The lowest [3,1]S level of four electrons on a many-valley donor of charge 18: Temple's bound with correlated Gaussians

In an isotropic effective-mass model, four electrons with spin and valley labels are bound to a fixed charge Z = 18. In the continuum and in effective hartree, H = Σᵢ(pᵢ²/2 − 18/rᵢ) + Σᵢ<ⱼ 1/rᵢⱼ. The sector [3,1]S has an orbital function of Young symmetry [3,1] (three electrons can share an orbital, but not four), L = 0 and even parity, with multiplets at E₁ ≤ E₂ ≤ …. Enclose E₁.

Bounds and ranges are rounded outwards (lower ends down, upper ends up), with c and η rounded up, and ρ − U down. The tables' gaps and shares come from the printed numbers.

Without repulsion [3,1]S begins with 1s³2s at −526.5; 1s³3s at −504. With hydrogenic orbitals of charge ζ, the repulsion in 1s³2s [3,1]S is, in Slater integrals, 3F⁰(1s,1s) + 3F⁰(1s,2s) − G⁰(1s,2s) = (15/8 + 17/27 − 16/729)ζ ≤ 2.4827ζ. So E₁ ≤ (13/8)(ζ² − 36ζ) + 2.4827ζ, or −482.759 at ζ = 17.24. Temple's inequality needs a proved ρ ≤ E₂ above the trial energy U, and −504 falls 21 short of this one. Bazley's inequality 1/r₁₂ ≥ P(P r₁₂ P)⁻¹P gives solvable Hamiltonians below H, where P projects on pairs from a set of hydrogenic and compact Slater-type orbitals. All omitted orbitals of each l are lowered to the first of them (marked ≥) and feel no repulsion, so the lowest state that uses one is infinitely degenerate, and caps every bound.
orbitals | states | cap (core + omitted orbitals) | E₁ ≥ | E₂ ≥
no repulsion | – | – | −526.5 | −504
1s–3s | 15 | [3]S + ≥4s at −470.53 | −491.85 | −474.18
1s–3s + 5 compact | 275 | [3]S + ≥4s at −464.31 | −484.91 | −467.77
1s–4s + 9 compact | 1628 | [3]S + ≥5s at −460.31 | −484.28 | −467.14
1s–4s + 25 compact | 45941 | [3]S + ≥5s at −459.96 | −483.69 | −466.61
We take ρ = −466.61.

Let ψ be a normalized sum of Gaussians exp(−Σ aᵢⱼ rᵢ·rⱼ), projected on [3,1]S. Put U = ⟨H⟩, R = (H − U)ψ and σ = ‖R‖. No spectrum lies between E₁ and ρ, so ⟨(H − E₁)(H − ρ)⟩ ≥ 0, which is Temple's E₁ ≥ U − σ²/(ρ − U). Gaussians lack cusps, so it can pay to discount R at high momenta. Inserting a weight 1/(H + c) > 0 replaces σ² by (ρ + c)⟨R,(H + c)⁻¹R⟩. Split H into kinetic and potential energy, T + V. In this sector H ≥ −483.69, so a dilation gives 0.84T + V ≥ −483.69/0.84. Hence H + c ≥ 0.16(T + 40) for c = 583 ≥ 0.16 × 40 + 483.69/0.84. As (ρ + c)/0.16 ≤ 728, the weighted bound is E₁ ≥ U − 728η/(ρ − U), for any η ≥ ⟨R,(T + 40)⁻¹R⟩. In ball arithmetic, with gaps relative to a binding energy of about 30.2:
Gaussians | U | ρ − U | σ² | Temple | η | weighted | its gap | seconds
1 | −449.58 | not positive | 94000 | no bound | 31.5 | no bound | – | 0.09
8 | −482.78 | 16.1 | 24200 | −1986 | 0.335 | −498.0 | 50% | 1.1
30 | −483.201 | 16.5 | 7570 | −942 | 0.0235 | −484.24 | 3.4% | 5.9
80 | −483.2252 | 16.6 | 2110 | −611 | 0.00147 | −483.2897 | 0.21% | 23
200 | −483.226547 | 16.6 | 660 | −523.0 | 8.56×10⁻⁵ | −483.23031 | 0.012% | 120
450 | −483.226605 | 16.6 | 144 | −491.91 | 2.25×10⁻⁵ | −483.227592 | 0.0033% | 500

To get η, use 1/(T + 40) ≤ 2.61 Σ t·exp(−tT) over t = 0.01, 0.001, …. For three of the bases, here is ⟨R,exp(−tT)R⟩ with its rounded share of the sum. At all smaller t it's replaced by σ².
t | eight Gaussians | 80 Gaussians | 450 Gaussians
0.01 | 1.06 (8.3%) | 0.00234 (4.2%) | 1.73×10⁻⁵ (2.0%)
0.001 | 35.9 (28%) | 0.130 (23%) | 0.00226 (26%)
10⁻⁴ | 426 (33%) | 1.91 (34%) | 0.0364 (42%)
10⁻⁵ | 2460 (19%) | 12.0 (21%) | 0.168 (20%)
10⁻⁶ | 11900 (9.3%) | 55.2 (9.8%) | 0.484 (5.6%)
10⁻⁷ | – | 194 (3.4%) | 1.41 (1.6%)
10⁻⁸ | – | – | 5.75 (0.67%)
the rest | 24200 (2.1%) | 2110 (4.2%) | 144 (1.9%)

The last bound loses 728 × 2.25×10⁻⁵/16.6 = 9.87×10⁻⁴, where Temple's loses 144/16.6 = 8.67. Down the ladder the residual's effective kinetic energy σ²/η runs 3000, 72000, 320000, 1.4×10⁶, 7.7×10⁶, 6.4×10⁶, against ⟨T⟩ ≈ 483. The earlier U lie 1.1, 1.3, 1.1, 0.96 and 0.68 times their η above the last U, whereas the bound has to allow for an error of 43.9η. The weighted bound first beats the comparison's −483.69 at 80 Gaussians. With ρ = −504 there would be no bound. Choosing the share of T and c afresh, the last gap would be 0.0055% with ρ = −474.18, 0.0035% with ρ = −467.77, 0.0034% with ρ = −467.14 and 0.0032% if ρ reached −466.13, a separate upper bound on E₂.

Thus −483.227592 ≤ E₁ ≤ −483.226605, with the lower bound from the weighted column at 450 Gaussians. The [3,1]S continuum starts at the lowest [3]S level of three electrons, which a separate calculation puts in [−453.05447, −453.05442]. So E₁ is bound by 30.1721 to 30.1732. By Eckart, at most (U − E₁)/(ρ − E₁) ≤ 9.87×10⁻⁴/16.6 ≤ 6.0×10⁻⁵ of ψ's weight is in other levels. Uncertified, ψ has ⟨rᵢ⟩ = 0.1589, ⟨rᵢⱼ⟩ = 0.2575, ⟨1/rᵢ⟩ = 14.004 and ⟨1/rᵢⱼ⟩ = 6.976, so ⟨V⟩ = −72 × 14.004 + 6 × 6.976 ≈ −966.4.

The same method at other charges:
Z | ρ without repulsion | ρ with Bazley's | Gaussians | U | η | weighted
4 | −24.889 | −17.438 | 450 | −17.5164203 | 2.49×10⁻⁶ | −17.517212
6 | −56 | −44.257 | 450 | −45.0315986 | 3.43×10⁻⁶ | −45.031877
10 | −155.56 | −135.27 | 450 | −139.0920678 | 8.30×10⁻⁶ | −139.092572